Two-electron density-matrix bounds for methylcyclobutadiene (C₅H₆), (8e, 8o)

The model geometry is Cs, with these bond lengths in Å: C1–C2 1.33; C1–C4 1.56; C2–C3 1.55; C3–C4 1.33; C4–C5 1.47; C1–H1 1.07; C2–H2 1.07; C3–H3 1.07; C5–H4, C5–H6 1.09; C5–H5 1.09. Angles: C4–C1–C2 90°, C5–C4–C1 132°, H1–C1–C2 136°, H2–C2–C1 136°, H3–C3–C2 134°, H5–C5–C4 111°, H4–C5–C4 110°. Dihedrals: H4–C5–C4–C1 59°, C4–C1–C2–C3 0°, C5–C4–C1–C2 180°, H1–C1–C2–C3 180°, H2–C2–C1–C4 180°, H3–C3–C2–C1 180°, H5–C5–C4–C1 180°. H is the Coulomb Hamiltonian of 8 electrons in the 8 natural orbitals of a ¹A′ CASSCF/cc-pVDZ solution, with 14 inner orbitals (12 a′, 2 a″) kept full. This finite model is defined by its integrals in double precision, and its lower bounds say nothing about the continuum.

Orbitals (Cs labels; main atomic weights):
1 (a′): σ(C4–C5); C5 2p 41%, C4 2p 30%
2 (a′): σ(C1–C2); C2 2p 36%, C1 2p 24%, C1 2s 23%
3 (a′): σ(C1–C4); C1 2p 45%, C4 2p 36%
4 (a″): π(C1–C2); C1 2p 50%, C2 2p 48%
5 (a″): π*(C1–C2); C2 2p 50%, C1 2p 49%
6 (a′): σ*(C1–C4); C1 2p 34%, C4 2p 30%, C4 2s 17%
7 (a′): σ*(C1–C2); C2 2p 26%, C1 2s 25%, C1 2p 23%
8 (a′): σ*(C4–C5); C4 2p 35%, C5 2p 33%

The determinant Φ with occupations |22220000⟩ lies at −192.7002 hartree. E is H's lowest singlet eigenvalue, in millihartree (mEh) from there, and −E will be called the correlation energy. How closely does each positivity condition bound E, and what does it forbid?

Energy bounds are rounded outwards (lower ones down, upper ones up). The gaps and percentages that follow come from the printed numbers, and are rounded down where marked ≥.

⟨H⟩ is linear in the one- and two-electron density matrices (the moments), so its minimum under conditions that every state obeys is a lower bound, here certified in interval arithmetic. The minimizing moments are called the optimum. With annihilators a, occupations n = a†a and their total N, ⟨B†B⟩ ≥ 0 for any linear combination B of monomials aa (D), a†a† (Q) or a†a (G). For aaa (T1) or a†aa (T2), the three-electron terms cancel in ⟨B†B + BB†⟩ ≥ 0. The moments are spin-invariant, and obey the sum rules ⟨X(N − 8)⟩ = ⟨XS_z⟩ = 0 for X = 1 or a†a. So the 8 electrons form 10 singlet and 18 triplet pairs, as do the 8 holes. The 616 distinct moments fill blocks of these sizes.
operators | A′ | A″
D, Q, spin 0 | 24 | 12
D, Q, spin 1 | 16 | 12
G, spin 0 | 40 | 24
G, spin 1 | 40 | 24
T1, spin 1/2 | 94 | 74
T1, spin 3/2 | 26 | 30
T2, spin 1/2 | 288 | 224
T2, spin 3/2 | 120 | 104

H couples Φ by V = 143 mEh to a function with occupations |22202000⟩ that lies Δ = 600 above it, so those two alone reach about Δ/2 − √(V² + Δ²/4) = −32. Full CI (924 ¹A′ functions) gives a state Ψ with the leading weights |22220000⟩ 0.929, |22202000⟩ 0.036, |21211010⟩ 0.0078, |22020200⟩ 0.0075, |02220002⟩ 0.0045, |22111100⟩ 0.0026 and occupations 1.986, 1.983, 1.973, 1.913, 0.087, 0.025, 0.019, 0.014. Ψ proves E ≤ −98.654 and is numerically exact, so a lower bound's gap to that is its own slack. Among cheaper upper bounds, CISD (87 functions) gives −93.9, CISDT (299 functions) gives −94.1 and CISDTQ (625 functions) gives −98.583.

In the ladder, Pauli caps each spin orbital at one electron. An eigenvalue is the least value of a condition's mean square over B with coefficients of norm 1, and the last column has those below −10⁻⁵ of the next two conditions, at each optimum.
conditions | E ≥ | gap | gap over −E | seconds | eigenvalues
D | −5360 | 5261.346 | 5333% | 0.1 | Q −3.0, G −12
D+Pauli | −3262 | 3163.346 | 3207% | 0.1 | Q −1.0, G −6.0
DQ | −400 | 301.346 | 305% | 0.2 | G −1.1, T1 −0.25
DG | −108.33 | 9.676 | 9.8% | 0.2 | Q −0.029, T1 −0.028
DQG | −105.50 | 6.846 | 6.9% | 0.3 | T1 −0.0043, T2 −0.0067
DQG+T1 | −100.428 | 1.774 | 1.8% | 0.6 | T2 −0.0018
DQG+T2 | −98.881 | 0.227 | 0.23% | 4.1 | –
DQG+T1+T2 | −98.880 | 0.226 | 0.23% | 4.4 | –

D alone lets orbital 1 [σ(C4–C5)] hold 3.93 electrons, and Pauli closes 40% of the D gap.

The D+Pauli optimum violates Q, for example on orbital 1 [σ(C4–C5)]. For B = a†₁↑a†₁↓, B†B = (1−n₁↑)(1−n₁↓) = 1 − n₁↑ − n₁↓ + n₁↑n₁↓ has the mean 0.006 in Ψ, but −0.981 in that optimum. In all, Q closes 90% of the D+Pauli gap. Imposing this inequality alone gives E ≥ −2661, or 21% of the gain from Q.

The DQ optimum violates G, for example on orbitals 7 [σ*(C1–C2)] and 8 [σ*(C4–C5)]. For B = a†₇↑a₈↓, B†B = (1−n₇↑)n₈↓ = n₈↓ − n₇↑n₈↓ has the mean 0.007 in Ψ, but −0.148 in that optimum. In all, G closes 98% of the DQ gap. Imposing this inequality alone gains next to nothing. All of G on these 2 orbitals gives E ≥ −398, or 0.7% of the gain from G.

The DG optimum violates Q, for example on orbitals 3 [σ(C1–C4)], 4 [π(C1–C2)] and 5 [π*(C1–C2)]. Take B₁ = a†₅↑a†₅↓, B₂ = a†₄↑a†₄↓ and B₃ = a†₃↑a†₃↓.
rounded mean of | Ψ | DG
B₁†B₁ = (1−n₅↑)(1−n₅↓) = 1 − n₅↑ − n₅↓ + n₅↑n₅↓ | 0.950 | 0.948
B₂†B₂ = (1−n₄↑)(1−n₄↓) = 1 − n₄↑ − n₄↓ + n₄↑n₄↓ | 0.037 | 0.044
B₃†B₃ = (1−n₃↑)(1−n₃↓) = 1 − n₃↑ − n₃↓ + n₃↑n₃↓ | 0.009 | 0.009
B₁†B₂ = a₅↓a₅↑a†₄↑a†₄↓ = a†₄↑a†₄↓a₅↓a₅↑ | −0.187 | −0.198
B₁†B₃ = a₅↓a₅↑a†₃↑a†₃↓ = a†₃↑a†₃↓a₅↓a₅↑ | −0.010 | −0.046
B₂†B₃ = a₄↓a₄↑a†₃↑a†₃↓ = a†₃↑a†₃↓a₄↓a₄↑ | 0.003 | −0.008
For B = B₁ + 3B₂ + 3B₃, the last column gives ⟨B†B⟩ = 0.948 + 9×0.044 + 9×0.009 − 6×0.198 − 6×0.046 − 18×0.008 = −0.183, against 0.236 in Ψ. In all, Q closes 29% of the DG gap. Imposing this 3×3 block alone gives E ≥ −108.03, or 11% of the gain from Q. All of Q on these 3 orbitals gives E ≥ −108.03, or 11% of that gain.

The DQG optimum violates T1, for example on orbitals 4 [π(C1–C2)], 5 [π*(C1–C2)] and 7 [σ*(C1–C2)]. Take B₁ = a₇↓a₇↑a₄↑ and B₂ = a₅↓a₅↑a₄↑ (braces are anticommutators).
rounded mean of | Ψ | DQG
{B₁†, B₁} = n₄↑n₇↑n₇↓ + (1−n₄↑)(1−n₇↑)(1−n₇↓) = 1 − n₄↑ − n₇↑ − n₇↓ + n₄↑n₇↑ + n₄↑n₇↓ + n₇↑n₇↓ | 0.0411 | 0.0450
{B₂†, B₂} = n₄↑n₅↑n₅↓ + (1−n₄↑)(1−n₅↑)(1−n₅↓) | 0.0006 | −0.0003
{B₁†, B₂} = [n₄↑ + (1−n₄↑)]a†₇↑a†₇↓a₅↓a₅↑ = a†₇↑a†₇↓a₅↓a₅↑ | 0.0037 | 0.0059
The last column's −0.0003 for B₂ is already impossible, and the cross term makes it worse. For B = B₁ − 5B₂, ⟨B†B + BB†⟩ = 0.0450 − 25×0.0003 − 10×0.0059 = −0.0215, against 0.0191 in Ψ. In all, T1 closes 74% of the DQG gap. Imposing this 2×2 block alone gives E ≥ −105.47, or 0.6% of the gain from T1. All of T1 on these 3 orbitals gives E ≥ −105.44, or 1.2% of that gain.

The DQG optimum violates T2, for example on orbitals 3 [σ(C1–C4)], 4 [π(C1–C2)], 5 [π*(C1–C2)] and 6 [σ*(C1–C4)]. Take B₁ = a†₅↓a₆↑a₄↑ and B₂ = a†₆↓a₆↑a₃↑.
rounded mean of | Ψ | DQG
{B₁†, B₁} = n₄↑(1−n₅↓)n₆↑ + (1−n₄↑)n₅↓(1−n₆↑) = n₅↓ − n₄↑n₅↓ + n₄↑n₆↑ − n₅↓n₆↑ | 0.0476 | 0.0497
{B₂†, B₂} = n₃↑n₆↑(1−n₆↓) + (1−n₃↑)(1−n₆↑)n₆↓ | 0.0017 | 0.0000
{B₁†, B₂} = −[n₆↑ + (1−n₆↑)]a†₄↑a†₆↓a₅↓a₃↑ = −a†₄↑a†₆↓a₅↓a₃↑ | 0.0059 | 0.0096
In the last column B₂ has a mean square of about zero, which by Cauchy–Schwarz leaves no room for such a cross term. For B = B₁ − 4B₂, ⟨B†B + BB†⟩ = 0.0497 + 16×0.0000 − 8×0.0096 = −0.0271, against 0.0276 in Ψ. In all, T2 closes 97% of the DQG gap. Imposing this 2×2 block alone gives E ≥ −105.30, or 3.0% of the gain from T2. All of T2 on these 4 orbitals gives E ≥ −104.94, or 8.5% of that gain.

T2 closes 87% of the DQG+T1 gap. Its eigenvalue −0.0018 at that optimum belongs to B = 0.42 n₅↑a₄↑ + 0.36 a†₄↓a₅↓a₄↑ + 0.28 n₅↓a₄↑ − 0.26 n₅↓a₅↑ − 0.24 n₄↓a₄↑ + …

The optima's moments, here and above, are uncertified. In this selection, n with no arrow counts both spins, and S is an orbital's spin.
rounded mean of | Ψ | DQG+T1+T2 | DQG+T1 | DQG | DQ
n₁ | 1.986 | 1.986 | 1.986 | 1.985 | 1.791
n₂ | 1.983 | 1.983 | 1.982 | 1.980 | 1.775
n₃ | 1.973 | 1.973 | 1.972 | 1.971 | 1.803
n₄ | 1.913 | 1.913 | 1.911 | 1.904 | 1.763
n₅ | 0.087 | 0.087 | 0.089 | 0.097 | 0.237
n₆ | 0.025 | 0.026 | 0.027 | 0.028 | 0.189
n₇ | 0.019 | 0.019 | 0.019 | 0.020 | 0.234
n₈ | 0.014 | 0.014 | 0.014 | 0.015 | 0.207
a†₅↑a†₅↓a₄↓a₄↑ | −0.187 | −0.187 | −0.189 | −0.195 | −0.350
a†₆↑a†₆↓a₃↓a₃↑ | −0.089 | −0.089 | −0.090 | −0.097 | −0.232
a†₈↑a†₈↓a₁↓a₁↑ | −0.069 | −0.069 | −0.069 | −0.071 | −0.101
S₄·S₅ | −0.006 | −0.006 | −0.006 | −0.004 | 0.000
S₂·S₇ | −0.004 | −0.004 | −0.005 | −0.004 | −0.001

So −98.880 ≤ E ≤ −98.654. CISD provably holds at least 93.9/105.50 ≥ 89.0% of the correlation energy by DQG, and 93.9/98.880 ≥ 94.9% by DQG+T1+T2.